Moment hierarchy for the transverse-field Ising ferromagnet on a partly bond-decorated Cairo pentagonal lattice, J = (−1, −0.3), h = 1

Spins 1/2 with Pauli matrices X, Y, Z sit on the infinite Cairo pentagonal lattice with an extra site on each bond of one kind. Its 2D cell has eight sites (A1, A2, B1 to B4, C1, C2), and B4(0,1) is B4 shifted by (0,1) cells. Each cell's twelve bonds form two symmetry classes:
class 1, J₁ = −1: A1–B1, A1–B2, A1–B3, A1–B4(0,1), A2–B1, A2–B2(−1,−1), A2–B3(−1,0), A2–B4 (original bonds, making a connected net)
class 2, J₂ = −0.3: B1–C1, B2–C1(1,0), B3–C2, B4–C2 (making three-site paths)
H = Σ J ZᵢZⱼ − h Σ Xᵢ counts each bond once, with h = 1. Bound the ground-state energy per site, e.

Bounds and proved ranges are rounded outwards (lower ends down, upper ends up). Gaps and percentages come from the printed numbers.

Let z₁, z₂ be the means of ⟨ZZ⟩ over each class and x(A), x(B), x(C) those of ⟨X⟩ over each letter's sites. Then e = −z₁ − 0.15 z₂ − 0.25 x(A) − 0.5 x(B) − 0.25 x(C). Squares give a first bound. Products are symmetrized, so that anticommuting strings cancel, and a string outside H is bounded by ±1.
Call A1 site 0 and B1, B2, B3, B4(0,1) sites 1 to 4, with T₁ = Z₀Z₁+Z₀Z₂+Z₀Z₃+Z₀Z₄ and T₂ = X₀. For V = −1.7 + 0.3 T₁ + T₂,
  0 ≤ V² = 2.89 − 1.02 T₁ − 3.4 T₂ + 0.09 T₁² + 0.6 T₁T₂ + T₂².
On average T₁ = 4z₁, T₂ = x(A), T₁² ≤ 16, T₁T₂ = 0 and T₂² = 1, so −4.08 z₁ − 3.4 x(A) ≥ −5.33.
Call B1 site 0 and A1, A2, C1 sites 1 to 3, with T₁ = Z₀Z₁+Z₀Z₂, T₂ = Z₀Z₃ and T₃ = X₀. For V = −1.7 + 0.7 T₁ + T₃,
  0 ≤ V² = 2.89 − 2.38 T₁ − 3.4 T₃ + 0.49 T₁² + 1.4 T₁T₃ + T₃².
On average T₁ = 2z₁, T₃ = x(B), T₁² ≤ 4, T₁T₃ = 0 and T₃² = 1, so −4.76 z₁ − 3.4 x(B) ≥ −5.85.
Call C1 site 0 and B1, B2(−1,0) sites 1 to 2, with T₁ = Z₀Z₁+Z₀Z₂ and T₂ = X₀. For V = −1.2 + 0.3 T₁ + T₂,
  0 ≤ V² = 1.44 − 0.72 T₁ − 2.4 T₂ + 0.09 T₁² + 0.6 T₁T₂ + T₂².
On average T₁ = 2z₂, T₂ = x(C), T₁² ≤ 4, T₁T₂ = 0 and T₂² = 1, so −1.44 z₂ − 2.4 x(C) ≥ −2.8.
Multiplying by 5/68, 5/34 and 5/48 and adding gives e ≥ −1.5439.

Any state bounds e from above. These repeat a unit along the given cell vectors, perhaps with commuting or disjoint gates on top, so that interval arithmetic can evaluate them on the infinite lattice.
optimized unit | repeated by | e ≤
eight unentangled spins | (1,0) (0,1) | −1.4361
eight spins with 12 commuting gates exp(−iθSᶻSᶻ), one a bond, in local axes | (1,0) (0,1) | −1.4389
one 16-site cluster | (1,0) (0,2) | −1.4382
one 16-site cluster joined by four 4-site gates | (1,0) (0,2) | −1.4390

The matrix ⟨P†Q⟩ over any list of operators is positive semidefinite in every state. A ground state averaged over symmetries keeps its energy, so entries can be equated under translations and 8 point operations, and many vanish or coincide by spin symmetries and time reversal. Optimizing over the remaining entries, or moments, is a semidefinite program, whose dual certificate is verified in interval arithmetic. Lists are centred on A1, B1 and C1, with 1 included, and reach is the sum of an operator's sites' distances from the centre, in bonds. For example, with A1, B1, B2, B3 as sites 0 to 3, the matrix's real part includes
P \ Q | Z₀ | Z₁ | Z₂ | Z₃ | iY₀
Z₀ | 1 | z₁ | z₁ | z₁ | x(A)
Z₁ | z₁ | 1 | ⟨Z₁Z₂⟩ | ⟨Z₁Z₃⟩ | 0
Z₂ | z₁ | ⟨Z₁Z₂⟩ | 1 | ⟨Z₁Z₃⟩ | 0
Z₃ | z₁ | ⟨Z₁Z₃⟩ | ⟨Z₁Z₃⟩ | 1 | 0
iY₀ | x(A) | 0 | 0 | 0 | 1

rung | operators added (how many at each centre) | moments | e ≥ | relative gap to −1.4390 | uncertified z₁, z₂, x(A), x(B), x(C) | seconds
1 | X, Y, Z to reach 1 (15+12+9); H's own bond strings to reach 1 (4+3+2) | 31 | −1.4798 | 2.8% | 0.83, 0.45, 0.41, 0.52, 0.88 | <0.1
2 | X, Y, Z to reach 2 (39+33+21); H's own bond strings to reach 3 (12+10+6) | 139 | −1.4598 | 1.4% | 0.84, 0.44, 0.37, 0.47, 0.88 | <0.1
3 | other Pauli strings on bonds to reach 1 (32+24+16) | 273 | −1.4451 | 0.42% | 0.85, 0.43, 0.32, 0.46, 0.88 | 0.1
4 | products of spins two steps apart to reach 2 (126+90+45) | 927 | −1.4416 | 0.18% | 0.85, 0.43, 0.30, 0.46, 0.88 | 0.7
5 | three-spin products to reach 2 (162+81+27) | 1014 | −1.4410 | 0.14% | 0.85, 0.43, 0.30, 0.46, 0.88 | 2
6 | X, Y, Z to reach 3 (75+66+51); H's own bond strings to reach 5 (28+24+18); other Pauli strings on bonds to reach 3 (96+80+48) | 4090 | −1.4401 | 0.076% | 0.86, 0.43, 0.29, 0.45, 0.88 | 18
Three-spin products live on connected triples.

Starting from rung 5's −1.4410, each group of operators is either dropped or extended by one shell, and the extensions' gains were used to choose rung 6:
operators | e ≥ if dropped | next reach (how many) | moments | e ≥ if extended
X, Y, Z | −1.4410 | 3 (75+66+51) | 2279 | −1.4404
H's own bond strings | −1.4411 | 5 (28+24+18) | 1653 | −1.4409
other Pauli strings on bonds | −1.4410 | 3 (96+80+48) | 2584 | −1.4404
products of spins two steps apart | −1.4421 | not run | – | –
three-spin products | −1.4416 | not run | – | –
Dropping products of spins two steps apart costs most, 0.0011 or 55% of that rung's gap. Adding other Pauli strings on bonds gained 0.0147 at first, but none of that is lost by dropping them now.

Rung 6 raises the −1.5439 worked out above to −1.4401, with a separate certificate that isn't printed. So −1.4401 ≤ e ≤ −1.4390. Quantum Monte Carlo on 800 sites at temperature 1/10 gives an uncertified −1.4391 ± 0.0004. Minimizing and maximizing a mean under rung 5 and e ≤ −1.4390 bounds it too.
symmetry-averaged mean | rung 6, uncertified | best trial state | proved range
z₁ | 0.856 | 0.859 | 0.817 to 0.885
z₂ | 0.433 | 0.434 | 0.336 to 0.522
x(A) | 0.291 | 0.283 | not run
x(B) | 0.452 | 0.447 | not run
x(C) | 0.882 | 0.882 | 0.823 to 0.932
ZZ on A1–C1 (2 steps) | 0.446 | not run | 0.342 to 0.541
ZZ on A1–A2 (2 steps) | 0.912 | not run | 0.861 to 0.945
ZZ on A1–B4 (3 steps) | 0.850 | not run | 0.806 to 0.884
ZZ on A1–B1(0,1) (3 steps) | 0.850 | not run | not run
ZZ on A1–A1(1,0) (4 steps) | 0.913 | not run | not run

At other values of h, rung 5 and a state with commuting gates, its repeating unit and angles chosen afresh for each row, give these bounds, beside some of the rung's uncertified means:
h | e ≥ | e ≤ | relative gap | x(A) | x(B) | x(C) | ZZ on A1–C1
0.25 | −1.1714 | −1.1713 | 0.0085% | 0.06 | 0.11 | 0.39 | 0.92
0.5 | −1.2313 | −1.2311 | 0.016% | 0.13 | 0.22 | 0.65 | 0.75
0.75 | −1.3227 | −1.3221 | 0.045% | 0.21 | 0.34 | 0.80 | 0.58
1.25 | −1.5841 | −1.5783 | 0.37% | 0.41 | 0.57 | 0.93 | 0.33
1.5 | −1.7520 | −1.7393 | 0.73% | 0.55 | 0.69 | 0.96 | 0.23
2 | −2.1563 | −2.1277 | 1.3% | 0.79 | 0.87 | 0.99 | 0.09